Random pinning in a harmonic ABAB chain: the zero-point energy

Atoms of mass 1 (A) and 2 (B) on the infinite ABAB chain (sites of two types alternate) have one displacement x each. An A site (1/2 of all) has 2 neighbours, and a B site has 2 neighbours. A bond costs ½K(x_i − x_j)², with K = 1, and each A site has a tether ½x². Independently, with probability 1/4, each tether is removed.
Bound the quantum ground-state energy per atom, e, with ħ = 1.

Bounds and ranges, including those in percent, are rounded outwards (lower ends down, upper ends up). Gaps and other percentages come from the printed bounds.

Let ξ = 1 or 0 be the factor on a tether's stiffness, so that ξ_k = ⟨ξᵏ⟩ = 3/4 for every k ≥ 1. With D the force-constant matrix in mass-weighted coordinates, e = ½ tr √D per atom. This is 0.650552 to 0.650553 if every ξ = 1, and 0.545326 to 0.545366 if every ξ = 0. It is jointly concave in the ξ's and, as a trace norm, jointly convex in their square roots. By Jensen's inequality, the uniform crystal with ξ = 3/4 gives e ≤ 0.6288, and that with ξ = 9/16 = ⟨√ξ⟩² gives e ≥ 0.6111. Raising one ξ lowers D^(−1/2), and with it the slope of e in any other, so e is also concave in the probability. Two pure domains thus give e ≥ 3/4 × 0.650552 + 1/4 × 0.545326 ≥ 0.6242.

At most μ₀ = 1 mode per atom can have ω > 0. The moments μ_k = tr Dᵏ per atom are sums over closed walks on the atoms. Staying has the weight (2 + ξ)/m on A and 2/m on B, and stepping along a bond −K/m. Using one tether j times brings a factor ξ_j:
μ₁ = 3/2 + ½ξ₁ = 15/8
μ₂ = 7/2 + 2ξ₁ + ½ξ₂ = 43/8
μ₃ = 9 + (15/2)ξ₁ + 3ξ₂ + ½ξ₃ = 69/4
μ₄ = 24 + 26ξ₁ + 14ξ₂ + 4ξ₃ + ½ξ₄ = 459/8
μ₅ = 261/4 + (345/4)ξ₁ + (115/2)ξ₂ + (45/2)ξ₃ + 5ξ₄ + ½ξ₅ = 3105/16

Now 2e sums ω over the modes, and μ_k sums ω²ᵏ. By Hölder's inequality, e ≤ ½√(μ₀μ₁) ≤ 0.6847 and e ≥ ½√(μ₁³/μ₂) ≥ 0.5537. Polynomials that are nonnegative for ω ≥ 0 and have no odd power beyond ω, summed over the modes, do better:
(ω − 1)²(ω − 2)²(ω² + 6ω + 11) = ω⁶ − 12ω⁴ + 75ω² − 108ω + 44 ≥ 0, so 216e ≤ 44μ₀ + 75μ₁ − 12μ₂ + μ₃, or e ≤ 0.6360.
ω(ω − 1)²(ω − 2)²(11ω³ + 66ω² + 139ω + 108) = 11ω⁸ − 114ω⁶ + 411ω⁴ − 740ω² + 432ω ≥ 0, so 864e ≥ 740μ₁ − 411μ₂ + 114μ₃ − 11μ₄, or e ≥ 0.5946.

Such polynomials with n double roots need the moments up to μ_2n, and the best roots are Gauss nodes. The moments are exact, from an expansion in the fluctuations of ξ with the listed number of terms.
n | μ_2n/μ_(2n−1) | terms | e ≥ | e ≤ | gap/upper bound | seconds from n − 1 to n
2 | 3.33 | 15 | 0.6062 | 0.6310 | 3.9% | 0.001
3 | 3.42 | 27 | 0.6184 | 0.6275 | 1.5% | 0.001
4 | 3.47 | 45 | 0.6219 | 0.6261 | 0.67% | 0.001
5 | 3.51 | 73 | 0.62425 | 0.62572 | 0.23% | 0.001
6 | 3.53 | 112 | 0.62470 | 0.62559 | 0.14% | 0.002
8 | 3.57 | 244 | 0.625285 | 0.625518 | 0.037% | 0.002
10 | 3.60 | 511 | 0.625428 | 0.625501 | 0.012% | 0.003
12 | 3.62 | 1008 | 0.625469 | 0.625496 | 0.0043% | 0.004
14 | 3.63 | 1961 | 0.625484 | 0.625495 | 0.0018% | 0.007
In all, 0.625484 ≤ e ≤ 0.625495.

The random mixture lies 0.196% to 0.201% above two pure domains. At other probabilities, with n = 15:
probability | μ₁ | μ₂ | e ≥ | e ≤ | excess over domains
0.1 | 1.95 | 5.75 | 0.640585 | 0.640587 | 0.086% to 0.088%
0.5 | 1.75 | 4.75 | 0.599819 | 0.599873 | 0.31% to 0.33%
0.75 | 1.625 | 4.125 | 0.573213 | 0.573449 | 0.27% to 0.32%
0.9 | 1.55 | 3.75 | 0.55648 | 0.55701 | 0.1% to 0.3%